Casimir inequalities for a spin-½ Heisenberg strip with three sites and three squares per cell

Each cell n ∈ ℤ has spins aₙ, bₙ and cₙ of length ½ (ħ = 1), and

H = Σₙ [aₙ·bₙ + aₙ·aₙ₊₁ + bₙ·bₙ₊₁ + bₙ·cₙ + cₙ·aₙ₊₁].

Bound the ground-state energy per cell, e, in exact rationals by adding angular momenta.

Bounds and percentage ranges are rounded outwards (lower ends down, upper ends up), but a fraction's decimal after ≈ is rounded to the nearest. The gap and percentages come from the printed bounds.

Averaged over n, let x = ⟨aₙ·bₙ⟩, y = ⟨aₙ·aₙ₊₁ + bₙ·bₙ₊₁⟩/2 and z = ⟨bₙ·cₙ + cₙ·aₙ₊₁⟩/2, so that e = x + 2y + 2z. A block here is two groups of spins, with one coupling inside each and one between them. The pairs in a group of total length A add up to [A(A + 1) − Σs(s + 1)]/2, and groups of lengths A ≥ B have a scalar product in [−B(A + 1), AB]. A block's lowest level, averaged over its images under the lattice's symmetries, is a linear inequality on the means, and a linear program combines these.

Single bonds give x ≥ −3/4, y ≥ −3/4 and z ≥ −3/4, so e ≥ −3/4 − 3/2 − 3/2 = −15/4 = −3.75.

Blocks of three spins:
- a₁·(b₁ + a₂) ≥ −½×(1 + 1), so x + y ≥ −1 (the last optimum had −3/2).
- a₂·(a₁ + a₃) ≥ −½×(1 + 1), so y ≥ −1/2 (was −3/4).
- c₁·(b₁ + a₂) ≥ −½×(1 + 1), so z ≥ −1/2 (was −3/4).
Then e = (x + y) + y + 2z ≥ −1 − 1/2 − 1 = −5/2 = −2.5. An optimal point is x = −1/2, y = −1/2, z = −1/2.

Blocks of four spins:
- b₁·(a₁ + c₁ + b₂) ≥ −½×(3/2 + 1), so x + y + z ≥ −5/4 (was −3/2).
- a₂·(a₁ + c₁ + a₃) ≥ −½×(3/2 + 1), so 2y + z ≥ −5/4 (was −3/2).
Then e = (x + y + z) + (1/2)(2y + z) + (1/2)z ≥ −5/4 − 5/8 − 1/4 = −17/8 = −2.125. An optimal point is x = −3/8, y = −3/8, z = −1/2.

Blocks of five spins:
- a₂·(a₁ + c₁ + b₂ + a₃) ≥ −½×(2 + 1), so x + 2y + z ≥ −3/2 (was −13/8).
Then e = (x + 2y + z) + z ≥ −3/2 − 1/2 = −2. An optimal point is x = −1/2, y = −1/4, z = −1/2. Such blocks of six gain nothing in x, y and z alone.

All two-group blocks of up to six among seven consecutive spins (ordered a₁, b₁, c₁, a₂, …), with 12 unknowns, stay at −2.

From above, take products of blocks in which two groups at full length are coupled to their least total spin. The projection theorem gives the moments, and a bond between blocks has their product. Periods of 1, 2 and 3 cells were searched.
- Single spins, repeated every two cells: point a₁, c₁, b₂ up and b₁, a₂, c₂ down. Then x = −1/4, y = −1/4 and z = −1/4, so e ≤ −5/4 = −1.25.
- Pairs: nothing lower was found.
- Up to five spins, repeated every two cells: couple a₁ + c₁ + b₂ (spin 3/2) with b₁ + a₂ (spin 1) to total spin ½, pointing up, so that, for example, ⟨a₁·b₁⟩ = −5/12, ⟨aᶻ₁⟩ = 5/18 and ⟨bᶻ₁⟩ = −1/6; point c₂ down. Then x = −5/12, y = (−2×5/12 − 2×5/108)/4 = −25/108 and z = (−2×5/12 − 2×5/36)/4 = −5/18, so e ≤ −155/108 ≈ −1.4352.

Numerically, weighted clusters of 13 spins certify e ≥ −1.838 (1 s for the best cluster tried), and a matrix-product state of bond dimension 32 certifies e ≤ −1.793 (1 s). The gap between the rational bounds −2 and −155/108 is 0.565, about 32% of |e| ≈ 1.793. By the numerical bounds, the rational lower bound's own error is 28 to 37% of that gap.

The matrix-product state has x = −0.334, y = −0.297 and z = −0.433 (uncertified). Its excess over −2 is the sum of each inequality's slack times its multiplier:

inequality | slack | multiplier | product
x + 2y + z ≥ −3/2 | 0.139 | 1 | 0.139
z ≥ −1/2 | 0.067 | 1 | 0.067

These products, from the rounded means, add up to 0.206.

With coupling J on the z bonds, e = x + 2y + 2Jz. Other blocks then matter too:
- a₂·(a₁ + b₂ + a₃) ≥ −½×(3/2 + 1), so x + 2y ≥ −5/4.

J | optimal x, y, z | e ≥
0 to 1/2 | −3/4, −1/4, −1/4 | −5/4 − (1/2)J
1/2 to 4 | −1/2, −1/4, −1/2 | −1 − J